Quantum bond vibrations in an acyclic C₁₃H₁₅⁺ skeleton

In a Su–Schrieffer–Heeger model without Coulomb terms, 12 π electrons in all, each of spin ½, move on 13 carbon atoms, bonded along 1–2–3–4–5–6–7, 2–13, 3–12, 4–9–10–11, 5–8. The one-electron matrix h has −t on each of the 12 bonds, and each t is the coordinate of its own untruncated oscillator, with the potential (t − 1)²/κ and the quantum ω. In units of an unstrained bond's hopping, κ = 0.5 and ω = 0.05. Enclose the ground energy E, counted from the free oscillators' zero-point energy.

Bounds are rounded outwards (lower ones down, upper ones up), and both terms of a bond's energy are rounded so as to lower it. The tables' gaps come from the printed numbers.

At t = 1, det(x + h) = x(x − 1)(x + 1)(x¹⁰ − 11x⁸ + 40x⁶ − 55x⁴ + 22x² − 2). The occupied Hückel levels are −2.268, −1.755, −1.484, −1.000, −0.668, −0.358, which before rounding give −15.067. A Lewis structure that doubles 2–13, 3–12, 4–9, 5–8, 6–7, 10–11, at t = 1.5, gives E ≤ −6·2.5 = −15.

At any geometry the electrons' energy is at least −tr|X| − μ, with X = h − μ, and tr|X| ≤ tr(A + XA⁻¹X)/2 for every matrix A > 0. That is quadratic in the t's, so H lies above a set of softened harmonic oscillators. For μ = 0 and a diagonal A, each atom adds −A/2. A bond gains −ct², with c the mean of 1/A on its two atoms, and its ground energy is −c/(1 − κc) + (ω/2)(√(1 − κc) − 1).
A = 1.9, as in McClelland's bound, gives E ≥ −13·0.95 − 12(0.7143 + 0.0036) = −20.9648. Better, take A = 1.4 on the six atoms with one bond, 1.9 on the three atoms with two bonds and 2.3 on the four atoms with three bonds:
two bonds of type 1–2: c = 165/266, 1 − κc = 367/532, energy −0.8992 − 0.0043
four bonds of type 1–3: c = 185/322, 1 − κc = 459/644, energy −0.8062 − 0.0039
one bond of type 2–2: c = 10/19, 1 − κc = 14/19, energy −0.7143 − 0.0036
two bonds of type 2–3: c = 210/437, 1 − κc = 332/437, energy −0.6326 − 0.0033
three bonds of type 3–3: c = 10/23, 1 − κc = 18/23, energy −0.5556 − 0.0029
So E ≥ −(6·1.4 + 3·1.9 + 4·2.3)/2 − 2·0.9035 − 4·0.8101 − 1·0.7179 − 2·0.6359 − 3·0.5585 = −20.3626.

From above, relaxing the bonds to t = 1 + κp, with p the bond order, moves the levels to −2.87, −2.29, −1.99, −1.41, −1.03, −0.60, at an elastic cost of 2.686. From the unrounded levels, that determinant gives E ≤ −17.707, and mixing in states with one phonon and one electron–hole pair gives E ≤ −17.721 (20 ms). The unrounded levels' HOMO–LUMO gap goes from 0.358 to 0.602. The tables give upper minus lower bound relative to the upper bound's gain over Hückel, here 2.654. The choice A = |X|, with μ at the Fermi level, makes the inequality exact at one geometry. At the relaxed one its diagonal is 1.05, 2.15, 2.04, 1.95, 2.07, 1.78, 1.37, 1.23, 1.62, 1.83, 1.30, 1.26, 1.05. The first two rows are worked above, and each later bound is a separate certificate with a full matrix A.
A | E ≥ | gap
a number | −20.9648 | 122%
by number of bonds | −20.3626 | 100%
|X| with every t ≈ 1.31 | no bound: the oscillators are unstable | undefined
|X| at the relaxed geometry | −17.794 | 2.8%
optimized (30 ms) | −17.791 | 2.6%

At the relaxed geometry the comparison potential touches the true one and is convex, so for classical nuclei that geometry is the global minimum (to 10⁻⁶ in energy). The optimized A leaves frequencies of 0.35, 0.59, 0.64, 0.66, 0.71, 0.75, 0.80, 0.82, 0.84, 0.86, 0.87, 0.88 times ω. Against the determinant it loses 0.084, 2.5% of that in the potential's minimum and 97.5% in zero-point energy, while the phonon admixture gains 0.014. Uncertified:
bonds | Hückel p | relaxed t | mean t in the lower bound
1–2, 2–13 | 0.66 | 1.34 | 1.33
2–3 | 0.35 | 1.15 | 1.15
3–4, 5–6 | 0.41 | 1.18 | 1.18
3–12 | 0.83 | 1.44 | 1.43
4–5 | 0.40 | 1.18 | 1.18
4–9 | 0.72 | 1.39 | 1.38
5–8 | 0.81 | 1.43 | 1.43
6–7 | 0.91 | 1.47 | 1.46
9–10 | 0.50 | 1.22 | 1.22
10–11 | 0.86 | 1.45 | 1.44

one change | range of relaxed t | E ≥, relaxed A | E ≥, optimized A | E ≤ | gap
ω = 0.03 | as above | −17.760 | −17.759 | −17.716 | 1.6%
ω = 0.3 | as above | −18.225 | −18.166 | −17.781 | 14%
ω = 0.5 | as above | −18.569 | −18.440 | −17.821 | 22%
ω = 1 | as above | −19.430 | −19.069 | −17.902 | 41%
κ = 0.1 | 1.03 to 1.09 | −15.607 | −15.607 | −15.590 | 3.3%
κ = 0.2 | 1.07 to 1.18 | −16.150 | −16.149 | −16.118 | 2.9%
κ = 0.3 | 1.10 to 1.28 | −16.695 | −16.694 | −16.649 | 2.8%
κ = 1.2 | 1.31 to 2.15 | unstable | −21.728 | −21.563 | 2.5%
κ = 1.5 | 1.36 to 2.44 | unstable | −23.467 | −23.245 | 2.7%